Frustration among eleven commuting Pauli strings on five qubits

Each site has a spin ½ with Pauli matrices X, Y, Z, and a string is a product of these. Using the relations among its commuting terms, find the lowest eigenvalue E₀ of
  (a) H = 2X₁X₃ − 5X₂Z₄ − 5Z₁Y₃Y₅ − 3Y₁Z₃Y₅ − 5X₁Z₄X₅ − 3X₂X₃X₅ + 5Y₂X₄Y₅ − 3Z₂Y₄Y₅ − 3X₃Z₄X₅ − 4Z₁Y₂Y₃X₄ − 2Z₁Z₂Y₃Y₄
  (b) H = −2Z₁X₃ − 2X₂X₄ − 3Z₁X₂X₅ − X₁Y₃Y₅ − X₂X₃X₅ + 2Z₂Y₄Y₅ − 3Y₂Z₄Y₅ − 3X₁Y₂Y₃Z₄ − Z₁X₂X₃X₄ − 2X₁X₂Z₃Z₅ − Y₂X₃Y₄Z₅
  (c) H = −3X₁Z₃ − 3Z₂X₄ + 3Y₁X₃Y₅ − 2X₁X₄Z₅ + Z₂Z₃Z₅ − 3X₂Y₄Y₅ − Y₁X₂X₃Y₄ − 3Z₁X₂Y₃Y₄ + Y₁Z₂Y₃X₅ − 2Y₁Y₃X₄X₅ + X₂Z₃Z₄X₅
  (d) H = −4Z₁X₃ − 2Y₂Z₄ − 4X₁Y₃Y₅ + 5Y₁Z₃Y₅ + 2Y₂X₃X₅ − 4X₂X₄Y₅ + 3Z₂Y₄Y₅ + 5X₁X₂Y₃X₄ − 4Y₁Y₂Y₃Z₅ − 5Z₁Z₂X₄Z₅ + 3Z₂X₃X₄Z₅

(a) Give each string the sign that H favours: g₁ = −X₁X₃, g₂ = X₂Z₄, g₃ = Z₁Y₃Y₅, g₄ = Y₁Z₃Y₅, g₅ = X₁Z₄X₅, g₆ = X₂X₃X₅, g₇ = −Y₂X₄Y₅, g₈ = Z₂Y₄Y₅, g₉ = X₃Z₄X₅, g₁₀ = Z₁Y₂Y₃X₄, g₁₁ = Z₁Z₂Y₃Y₄. With the projectors uₖ = (1 − gₖ)/2,
  H = −40 + 4u₁ + 10u₂ + 10u₃ + 6u₄ + 10u₅ + 6u₆ + 10u₇ + 6u₈ + 6u₉ + 8u₁₀ + 4u₁₁.

Where a product is −1, at least one factor is −1. Among the frustrated products are
  g₁g₃g₄ = (−Y₁Z₃Y₅)(Y₁Z₃Y₅) = −1, so u₁ + u₃ + u₄ ≥ 1
  g₂g₁₀g₁₁ = (−Z₁Z₂Y₃Y₄)(Z₁Z₂Y₃Y₄) = −1, so u₂ + u₁₀ + u₁₁ ≥ 1
  g₃g₇g₁₀ = (−Z₁Y₂Y₃X₄)(Z₁Y₂Y₃X₄) = −1, so u₃ + u₇ + u₁₀ ≥ 1
With weights 4, 2 and 6 they add up to 4u₁ + 2u₂ + 10u₃ + 4u₄ + 6u₇ + 8u₁₀ + 2u₁₁ ≥ 12. No coefficient exceeds H's, so E₀ ≥ −40 + 12 = −28.

The strings g₁, g₂, g₃, g₅ and g₇ are independent, so some state has g₁ = −1, g₂ = g₃ = g₅ = g₇ = 1. In it
  g₄ = −g₁g₃ = 1
  g₆ = −g₁g₂g₅ = 1
  g₈ = g₂g₇ = 1
  g₉ = −g₁g₅ = 1
  g₁₀ = −g₃g₇ = −1
  g₁₁ = g₂g₃g₇ = 1
It pays for g₁ and g₁₀, and has energy −40 + 4 + 8 = −28. The bounds meet, so E₀ = −28.

(b) Let g₁ = Z₁X₃, g₂ = X₂X₄, g₃ = Z₁X₂X₅, g₄ = X₁Y₃Y₅, g₅ = X₂X₃X₅, g₆ = −Z₂Y₄Y₅, g₇ = Y₂Z₄Y₅, g₈ = X₁Y₂Y₃Z₄, g₉ = Z₁X₂X₃X₄, g₁₀ = X₁X₂Z₃Z₅, g₁₁ = Y₂X₃Y₄Z₅. Then
  H = −21 + 4u₁ + 4u₂ + 6u₃ + 2u₄ + 2u₅ + 4u₆ + 6u₇ + 6u₈ + 2u₉ + 4u₁₀ + 2u₁₁.

Among the frustrated products are
  g₂g₆g₇ = (−Y₂Z₄Y₅)(Y₂Z₄Y₅) = −1, so u₂ + u₆ + u₇ ≥ 1
  g₄g₅g₁₀ = (−X₁X₂Z₃Z₅)(X₁X₂Z₃Z₅) = −1, so u₄ + u₅ + u₁₀ ≥ 1
  g₁g₃g₆g₁₁ = (X₂X₃X₅)(−Z₂Y₄Y₅)(Y₂X₃Y₄Z₅) = (−Y₂X₃Y₄Z₅)(Y₂X₃Y₄Z₅) = −1, so u₁ + u₃ + u₆ + u₁₁ ≥ 1
  g₂g₈g₁₀g₁₁ = (X₁Z₂Y₃Y₄)(X₁X₂Z₃Z₅)(Y₂X₃Y₄Z₅) = (−Y₂X₃Y₄Z₅)(Y₂X₃Y₄Z₅) = −1, so u₂ + u₈ + u₁₀ + u₁₁ ≥ 1
  g₁g₃g₇g₈g₁₀ = (X₂X₃X₅)(Y₂Z₄Y₅)(X₁Y₂Y₃Z₄)(X₁X₂Z₃Z₅) = (−Z₂X₃Z₄Z₅)(X₁Y₂Y₃Z₄)(X₁X₂Z₃Z₅) = (−X₁X₂Z₃Z₅)(X₁X₂Z₃Z₅) = −1, so u₁ + u₃ + u₇ + u₈ + u₁₀ ≥ 1
With weights 3, 2, 1, 1 and 1 they add up to 2u₁ + 4u₂ + 2u₃ + 2u₄ + 2u₅ + 4u₆ + 4u₇ + 2u₈ + 4u₁₀ + 2u₁₁ ≥ 8, so E₀ ≥ −21 + 8 = −13.

The strings g₁, g₂, g₃, g₄ and g₆ are independent, so some state has g₁ = g₂ = g₃ = g₄ = 1, g₆ = −1. In it
  g₅ = g₁g₃ = 1
  g₇ = −g₂g₆ = 1
  g₈ = −g₂g₄g₆ = 1
  g₉ = g₁g₂ = 1
  g₁₀ = −g₁g₃g₄ = −1
  g₁₁ = −g₁g₃g₆ = 1
It pays for g₆ and g₁₀, and has energy −21 + 4 + 4 = −13. The bounds meet, so E₀ = −13.

(c) Let g₁ = X₁Z₃, g₂ = Z₂X₄, g₃ = −Y₁X₃Y₅, g₄ = X₁X₄Z₅, g₅ = −Z₂Z₃Z₅, g₆ = X₂Y₄Y₅, g₇ = Y₁X₂X₃Y₄, g₈ = Z₁X₂Y₃Y₄, g₉ = −Y₁Z₂Y₃X₅, g₁₀ = Y₁Y₃X₄X₅, g₁₁ = −X₂Z₃Z₄X₅. Then
  H = −23 + 6u₁ + 6u₂ + 6u₃ + 4u₄ + 2u₅ + 6u₆ + 2u₇ + 6u₈ + 2u₉ + 4u₁₀ + 2u₁₁.

Among the frustrated products are
  g₁g₇g₈ = (−Z₁X₂Y₃Y₄)(Z₁X₂Y₃Y₄) = −1, so u₁ + u₇ + u₈ ≥ 1
  g₃g₅g₉ = (Y₁Z₂Y₃X₅)(−Y₁Z₂Y₃X₅) = −1, so u₃ + u₅ + u₉ ≥ 1
  g₁g₄g₆g₁₁ = (Z₃X₄Z₅)(X₂Y₄Y₅)(−X₂Z₃Z₄X₅) = (X₂Z₃Z₄X₅)(−X₂Z₃Z₄X₅) = −1, so u₁ + u₄ + u₆ + u₁₁ ≥ 1
  g₄g₆g₈g₁₀ = (X₁X₂Z₄X₅)(Z₁X₂Y₃Y₄)(Y₁Y₃X₄X₅) = (−Y₁Y₃X₄X₅)(Y₁Y₃X₄X₅) = −1, so u₄ + u₆ + u₈ + u₁₀ ≥ 1
With weights 2, 2, 2 and 2 they add up to 4u₁ + 2u₃ + 4u₄ + 2u₅ + 4u₆ + 2u₇ + 4u₈ + 2u₉ + 2u₁₀ + 2u₁₁ ≥ 8, so E₀ ≥ −23 + 8 = −15.

The strings g₁, g₂, g₃, g₄ and g₆ are independent, so some state has g₁ = g₂ = g₃ = g₆ = 1, g₄ = −1. In it
  g₅ = −g₁g₂g₄ = 1
  g₇ = −g₃g₆ = −1
  g₈ = g₁g₃g₆ = 1
  g₉ = g₁g₂g₃g₄ = −1
  g₁₀ = −g₁g₃g₄ = 1
  g₁₁ = −g₁g₄g₆ = 1
It pays for g₄, g₇ and g₉, and has energy −23 + 4 + 2 + 2 = −15. The bounds meet, so E₀ = −15.

(d) Let g₁ = Z₁X₃, g₂ = Y₂Z₄, g₃ = X₁Y₃Y₅, g₄ = −Y₁Z₃Y₅, g₅ = −Y₂X₃X₅, g₆ = X₂X₄Y₅, g₇ = −Z₂Y₄Y₅, g₈ = −X₁X₂Y₃X₄, g₉ = Y₁Y₂Y₃Z₅, g₁₀ = Z₁Z₂X₄Z₅, g₁₁ = −Z₂X₃X₄Z₅. Then
  H = −41 + 8u₁ + 4u₂ + 8u₃ + 10u₄ + 4u₅ + 8u₆ + 6u₇ + 10u₈ + 8u₉ + 10u₁₀ + 6u₁₁.

Among the frustrated products are
  g₁g₁₀g₁₁ = (Z₂X₃X₄Z₅)(−Z₂X₃X₄Z₅) = −1, so u₁ + u₁₀ + u₁₁ ≥ 1
  g₃g₆g₈ = (X₁X₂Y₃X₄)(−X₁X₂Y₃X₄) = −1, so u₃ + u₆ + u₈ ≥ 1
With weights 6 and 8 they add up to 6u₁ + 8u₃ + 8u₆ + 8u₈ + 6u₁₀ + 6u₁₁ ≥ 14, so E₀ ≥ −41 + 14 = −27.

The strings g₁, g₂, g₃, g₅ and g₆ are independent, so some state has g₁ = g₂ = g₃ = g₅ = 1, g₆ = −1. In it
  g₄ = g₁g₃ = 1
  g₇ = −g₂g₆ = 1
  g₈ = −g₃g₆ = 1
  g₉ = g₁g₃g₅ = 1
  g₁₀ = −g₁g₅g₆ = 1
  g₁₁ = g₅g₆ = −1
It pays for g₆ and g₁₁, and has energy −41 + 8 + 6 = −27. The bounds meet, so E₀ = −27.